Spectral gap of a quantum graph with eight vertices and twelve wires

The wires are AB, BC, BE, BG, CF, DG, EF, GH of length 1; AC, AD, BF, DE of length 2. The Hamiltonian is −d²/dx², with ψ continuous and outgoing slopes that add up to zero at each vertex, so λ₁ = 0. Bound the gap λ₂. Does deleting a wire raise it or lower it?

Bounds are rounded outwards (lower ones down, upper ones up). Percentages and ratios come from the printed bounds.

Cutting GH disconnects the graph, so rearrangement compares it only with an interval of the same length 16 (Nicaise): λ₂ ≥ π²/256 ≥ 0.0385.

From above, take ψ linear on each wire, with A = −1, B = −2, C = −6, D = 7, E = −2, F = −6, G = 8, H = 11.

wire | ℓ | ∫ψ′² | ∫ψ | ∫ψ²
AB | 1 | 1 | −3/2 | 7/3
AC | 2 | 25/2 | −7 | 86/3
AD | 2 | 32 | 6 | 86/3
BC | 1 | 16 | −4 | 52/3
BE | 1 | 0 | −2 | 4
BF | 2 | 8 | −8 | 104/3
BG | 1 | 100 | 3 | 52/3
CF | 1 | 0 | −6 | 36
DE | 2 | 81/2 | 5 | 26
DG | 1 | 1 | 15/2 | 169/3
EF | 1 | 16 | −4 | 52/3
GH | 1 | 9 | 19/2 | 91
all | 16 | 236 | −3/2 | 1079/3

With its mean removed, λ₂ ≤ 236/(1079/3 − (−3/2)²/16) = 45312/69029 ≤ 0.6565.

On all such functions, ∫ψ′² − 0.63∫ψ² has the diagonal (0.95, 3.24, 1.66, 0.95, 1.66, 1.66, 2.37, 0.79) and the off-diagonals −1.105 for ℓ = 1 and −0.71 for ℓ = 2. Of its pivots 0.950, 1.95, −0.778, 2.40, 2.36, 2.25, 1.68, 0.064, one is negative, so these functions' gap exceeds 0.63. The rest of a general ψ vanishes at the vertices, adds its energy without a cross term, and costs at least π²/4. By Cauchy–Schwarz, 1/λ₂ ≤ 1/0.63 + 4/π², so λ₂ ≥ 0.5018. Dividing the wires into equal elements, the same two arguments give:

length | nodes | lower | upper | width/upper | time
1 | 12 | 0.586 | 0.624 | 6.1% | 2 ms
1/2 | 28 | 0.5921 | 0.6013 | 1.5% | 3 ms
1/4 | 60 | 0.5934 | 0.5957 | 0.39% | 5 ms
1/8 | 124 | 0.59372 | 0.59429 | 0.096% | 10 ms

On a wire of length ℓ, a solution of energy k² is fixed by its end values, which allows an exact count. The number of levels below k² is Σ⌊kℓ/π⌋ plus the number of negative Gaussian pivots of the vertex matrix with diagonal Σ cot kℓ and off-diagonals −1/sin kℓ.

Here every kℓ is below π, so only the pivots count.

k | pivots, A to H | count
0.77059 | 1.09, 2.26, −2.19, 2.32, 2.56, 2.20, 2.00, 8.0×10⁻⁵ | 1
0.77061 | 1.09, 2.26, −2.19, 2.32, 2.56, 2.20, 2.00, −7.8×10⁻⁵ | 2

The count alone gives 0.593808 ≤ λ₂ ≤ 0.593840, and its lower bound is 15 times the first one.

Deleting a wire removes both a connection and some length. The same count is repeated for each wire that lies on a loop.

deleted | trial ψ at its vertices | new λ₂ ≥ | new λ₂ ≤ | change of midpoint
BG | −2, 8 | 0.27874 | 0.27875 | −53%
DE | 7, −2 | 0.47668 | 0.47669 | −20%
AD | −1, 7 | 0.48684 | 0.48686 | −18%
AC | −1, −6 | 0.56451 | 0.56452 | −4.9%
BC | −2, −6 | 0.53284 | 0.53285 | −10%
BF | −2, −6 | 0.63090 | 0.63091 | +6.2%
EF | −2, −6 | 0.48641 | 0.48642 | −18%
AB | −1, −2 | 0.52006 | 0.52008 | −12%
DG | 7, 8 | 0.46883 | 0.46884 | −21%
BE | −2, −2 | 0.59765 | 0.59766 | +0.65%
CF | −6, −6 | 0.61685 | 0.61686 | +3.9%

Among these, the largest rise is 6.2%, for BF, and the largest fall is 53%, for BG.